Critical couplings of the well e^(−r) + 30e^(−4r), from Birman–Schwinger traces

In the continuum in three dimensions, H = −∇² − g v(r) (ħ = 1, mass ½), with v(r) = e^(−r) + 30e^(−4r). Bound states with ℓ = 0 appear at couplings g₁ < g₂ < …. Bound the first two from the sums Tₙ = Σⱼ gⱼ⁻ⁿ, then repeat for v multiplied by e^(−r) and for v multiplied by r.

Bounds are rounded outwards (lower ones down, upper ones up). Percentages come from the printed numbers.

At zero energy the reduced radial function obeys f″ = −g v f. Starting from f(∞) = 1, it is regular when the Jost function D(g) = f(0) vanishes. In f = Σ(−g)ⁿfₙ, with f₀ = 1, each fₙ₊₁ is v fₙ integrated twice from infinity. With D = Σ(−g)ⁿdₙ:

v f₀ = e^(−r) + 30e^(−4r)
f₁ = e^(−r) + 15e^(−4r)/8
d₁ = 1 + 15/8 = 23/8 = 2.875
v f₁ = e^(−2r) + 255e^(−5r)/8 + 225e^(−8r)/4
f₂ = e^(−2r)/4 + 51e^(−5r)/40 + 225e^(−8r)/256
d₂ = 1/4 + 51/40 + 225/256 = 3077/1280 ≈ 2.403906
v f₂ = e^(−3r)/4 + 351e^(−6r)/40 + 10017e^(−9r)/256 + 3375e^(−12r)/128
f₃ = e^(−3r)/36 + 39e^(−6r)/160 + 371e^(−9r)/768 + 375e^(−12r)/2048
d₃ = 1/36 + 39/160 + 371/768 + 375/2048 = 86419/92160 ≈ 0.9377062
v f₃ = e^(−4r)/36 + 517e^(−7r)/480 + 5987e^(−10r)/768 + 30055e^(−13r)/2048 + 5625e^(−16r)/1024
f₄ = e^(−4r)/576 + 517e^(−7r)/23520 + 5987e^(−10r)/76800 + 30055e^(−13r)/346112 + 5625e^(−16r)/262144
d₄ = 1/576 + 517/23520 + 5987/76800 + 30055/346112 + 5625/262144 ≈ 0.2099669
d₅ ≈ 0.03039361, d₆ ≈ 0.003072521

Decimals are shown rounded, and later steps use unrounded values. D is the determinant Π(1 − g/gⱼ) of a positive kernel, so T₁ = d₁, T₂ = d₁T₁ − 2d₂, and so on by Newton's identities:

T₂ = 529/64 − 3077/640 = 2213/640 ≈ 3.457813
T₃ = 50899/5120 − 70771/10240 + 86419/30720 = 8975/1536 ≈ 5.843099
T₄ ≈ 16.79891 − 8.312257 + 2.695905 − 0.8398674 ≈ 10.34269
T₅ ≈ 18.47970, T₆ ≈ 33.08830

Positivity means Tₙ^(−1/n) < g₁ < Tₙ₋₁/Tₙ. By Bonferroni's inequalities, the first zero of D cut off at order n is a lower bound for odd n and an upper one for even n. A validated node count gives 0.55813072 < g₁ < 0.55813073, and brackets give each printed bound's relative error, from the middle of that interval.

n | Tₙ^(−1/n) | Tₙ₋₁/Tₙ | zero at order n
1 | 0.347 (38%) | none | 0.347 (38%)
2 | 0.537 (3.8%) | 0.832 (49%) | none
3 | 0.5552 (0.53%) | 0.592 (6.1%) | 0.540 (3.2%)
4 | 0.55762 (0.092%) | 0.5650 (1.2%) | 0.5599 (0.32%)
5 | 0.558034 (0.017%) | 0.5597 (0.28%) | 0.558035 (0.017%)
6 | 0.558111 (0.0035%) | 0.55850 (0.066%) | 0.5581348 (0.00073%)

Four traces also define a 2×2 Ritz problem, (T₁ − gT₂)(T₃ − gT₄) = (T₂ − gT₃)², or g² − 5.878630g + 2.986805 = 0. Its roots G₁ ≈ 0.56176 and G₂ ≈ 5.3169 give g₁ ≤ 0.5618, 1.9 times closer than T₃/T₄, and g₂ ≤ 5.32. Taking G₂⁻⁴ ≈ 0.00125 out of T₄ raises that trace's bound from 0.557624 to g₁ ≥ 0.557641, which removes 3.4% of its error. Taking G₁⁻² ≈ 3.1688 out of T₂ gives g₂ ≥ 1.86, which is 19% below the node count's g₂ ≈ 2.2970.

For v multiplied by e^(−r):
v f₀ = e^(−2r) + 30e^(−5r)
f₁ = e^(−2r)/4 + 6e^(−5r)/5
d₁ = 1/4 + 6/5 = 29/20 = 1.45
v f₁ = e^(−4r)/4 + 87e^(−7r)/10 + 36e^(−10r)
f₂ = e^(−4r)/64 + 87e^(−7r)/490 + 9e^(−10r)/25
d₂ = 1/64 + 87/490 + 9/25 = 43369/78400 ≈ 0.5531760
v f₂ = e^(−6r)/64 + 5067e^(−9r)/7840 + 6966e^(−12r)/1225 + 54e^(−15r)/5
f₃ = e^(−6r)/2304 + 563e^(−9r)/70560 + 387e^(−12r)/9800 + 6e^(−15r)/125
d₃ = 1/2304 + 563/70560 + 387/9800 + 6/125 = 451127/4704000 ≈ 0.09590285
v f₃ = e^(−8r)/2304 + 5927e^(−11r)/282240 + 16397e^(−14r)/58800 + 30201e^(−17r)/24500 + 36e^(−20r)/25
f₄ = e^(−8r)/147456 + 5927e^(−11r)/34151040 + 16397e^(−14r)/11524800 + 30201e^(−17r)/7080500 + 9e^(−20r)/2500
d₄ = 1/147456 + 5927/34151040 + 16397/11524800 + 30201/7080500 + 9/2500 ≈ 0.009468469
T₂ = 841/400 − 43369/39200 = 39049/39200 ≈ 0.9961480
T₃ = 1132421/784000 − 1257701/1568000 + 451127/1568000 = 52081/56000 ≈ 0.9300179
T₄ ≈ 1.348526 − 0.5510452 + 0.1390591 − 0.03787388 ≈ 0.8986660
Then g² − 12.44192g + 11.76751 = 0, so 1.02708 ≤ g₁ ≤ 1.0313 and, from T₂, 4.23 ≤ g₂ ≤ 11.42.

For v multiplied by r:
v f₀ = r e^(−r) + 30r e^(−4r)
f₁ = (2 + r)e^(−r) + (15/16 + 15r/8)e^(−4r)
d₁ = 2 + 15/16 = 47/16 = 2.9375
v f₁ = (2r + r²)e^(−2r) + (975r/16 + 255r²/8)e^(−5r) + (225r/8 + 225r²/4)e^(−8r)
f₂ = (7/8 + r + r²/4)e^(−2r) + (1281/1000 + 1383r/400 + 51r²/40)e^(−5r) + (1575/8192 + 225r/256 + 225r²/256)e^(−8r)
d₂ = 7/8 + 1281/1000 + 1575/8192 = 2404619/1024000 ≈ 2.348261
d₃ ≈ 0.8348472, d₄ ≈ 0.1661166
T₂ = 2209/256 − 2404619/512000 = 2013381/512000 ≈ 3.932385
T₃ = 94628907/8192000 − 113017093/16384000 + 9971362087/3981312000 ≈ 7.157906
T₄ ≈ 21.02635 − 9.234265 + 2.452364 − 0.6644666 ≈ 13.57998
Then g² − 5.421537g + 2.568079 = 0, so 0.52094 ≤ g₁ ≤ 0.5245 and, from T₂, 1.83 ≤ g₂ ≤ 4.90.

In these two cases node counts give g₁ ≈ 1.02751 and 0.52135, and g₂ ≈ 5.1073 and 2.1931, so g₂/g₁ goes from 4.12 to 4.97 and 4.21. Bargmann's 1/T₁ now falls short of g₁ by 33% and 35%, and T₂^(−1/2) by 2.5% and 3.3%.